Bosons with frustrated hopping on the lattice of corner-sharing octahedra at filling 1

Each site of the infinite lattice of corner-sharing octahedra (the anion sites of a cubic perovskite) holds any number of bosons, n = b†b. A site has 8 neighbours.
H = Σ_⟨ij⟩ K_ij + Σ u_i, with K_ij = b_i†b_j + h.c. and u = 4n(n − 1).
Bound e, the lowest energy per site at mean density ⟨n⟩ = 1.

Bounds and percentage ranges are rounded outwards (lower ends down, upper ends up). Gaps and other percentages come from the printed numbers.

Anderson's bound writes H as a sum of overlapping cluster Hamiltonians h, each at least its lowest level. A chemical potential handles the density: replacing u by v = u + n shifts e by 1. Each h conserves N = Σ n, so small N can be diagonalized (levels at or near the minimum are rounded down, to certified floors). For the tail of large N, h is bounded by a sum of one-site floors, since ±K_ij ≤ n_i + n_j.
A bond has h = K₁₂ + (1/8)(v₁ + v₂). On |0, 2⟩, |1, 1⟩, |2, 0⟩ it is [5/4, √2, 0; √2, 1/4, √2; 0, √2, 5/4]. For N = 0…4 the lowest levels are 0, −0.875, −1.3116, −1.271, −0.747. For whole n the floor is 0.5n² − 1.375n ≥ n − 2.75 on each end, so h ≥ N − 5.5, which is at least −0.5 from N = 5 on. So e ≥ −1 + 4 × (−1.3116) ≥ −6.247.

Trial states bound e from above. The best Gutzwiller product of one-site states that was found has probabilities P(0), P(1), … ≈ 0.197, 0.618, 0.174, 0.011, <0.001, … with |⟨b⟩| = 0.89; its phases are optimized over a 3-site cell. From its unrounded amplitudes, on-site energy 1.6731 and hopping −3.1847 give e ≤ −1.511. Products of clusters of 2 sites, holding 1/8 of the bonds, give −1.522. Those of 3 sites, holding 1/4 of the bonds, give −1.533. Those of 4 sites, holding 5/16 of the bonds, give −1.539.

In the table, a cluster's bonds first have equal weights within a class, each with its share of its ends. Then each u, n and bond gets its own weight. The chemical potential is optimized for every entry. Sectors up to the listed N are certified one by one. Gaps from the reweighted bounds to −1.539 are relative to T = 3.17, the size of the hopping energy in the cluster product.
clusters | sites | N ≤ | states in the largest sector | e ≥ (equal) | e ≥ (reweighted) | gap | seconds
bonds | 2 | 24 | 25 | −6.247 | −6.247 | 149% | 0.2
pairs of adjacent bonds | 3 | 8 | 45 | −5.811 | −5.791 | 134% | 0.2
triangles | 3 | 8 | 45 | −2.588 | −2.588 | 33% | 0.04
two triangles on one bond | 4 | 13 | 560 | −3.023 | −2.347 | 25% | 2

Once averaged over the lattice's symmetries, a state has the same ⟨n⟩, ⟨u⟩ and ⟨K⟩ throughout each class, and reweighting exploits that. The optimum of the equally weighted two triangles on one bond has these uncertified averages:
part | averages | its best share of the class's u or K
α: 2 sites of degree 3 | ⟨n⟩ = 0.92, ⟨u⟩ = 0.89 | 0.70
β: 2 sites of degree 2 | ⟨n⟩ = 1.12, ⟨u⟩ = 2.35 | 0.30
1 bond α–α | ⟨K⟩ = 1.03 | 0.33
4 bonds α–β | ⟨K⟩ = −1.66 | 0.67
After reweighting, ⟨u⟩ = 0.91 on sites and ⟨K⟩ = −0.81 on bonds. Leaving the weights of n, of u or of the bonds unoptimized gives −2.348, −2.355 or −2.820. With all weights free, also making equivalent sites agree on every P(n) up to n = 4 gives −2.345. At the reweighted optimum (−2.347) the 4-site cluster has N = 4, and P(n) ≈ 0.106, 0.796, 0.091, 0.007, <0.001, … on a site of degree 3, against 0.192, 0.627, 0.170, 0.011, <0.001, … in the cluster product. Thus −2.345 ≤ e ≤ −1.539, and the Gutzwiller bound is too high by 0.88% to 27% of T.

With the hopping scaled by s, using reweighted two triangles on one bond:
s | e ≥ | Gutzwiller e ≤ | its largest |⟨b⟩|
1/4 | −0.268 | 0.000 | 0
1/2 | −0.846 | −0.165 | 0.67
3/4 | −1.560 | −0.759 | 0.83
5/4 | −3.181 | −2.337 | 0.92
3/2 | −4.049 | −3.205 | 0.94
2 | −5.854 | −5.014 | 0.96
As e is concave in s, the true hopping energy at s = 1 is at least (−5.854 + 1.539)/1 = −4.315 and at most (−1.539 + 0.268)/0.75 < −1.694.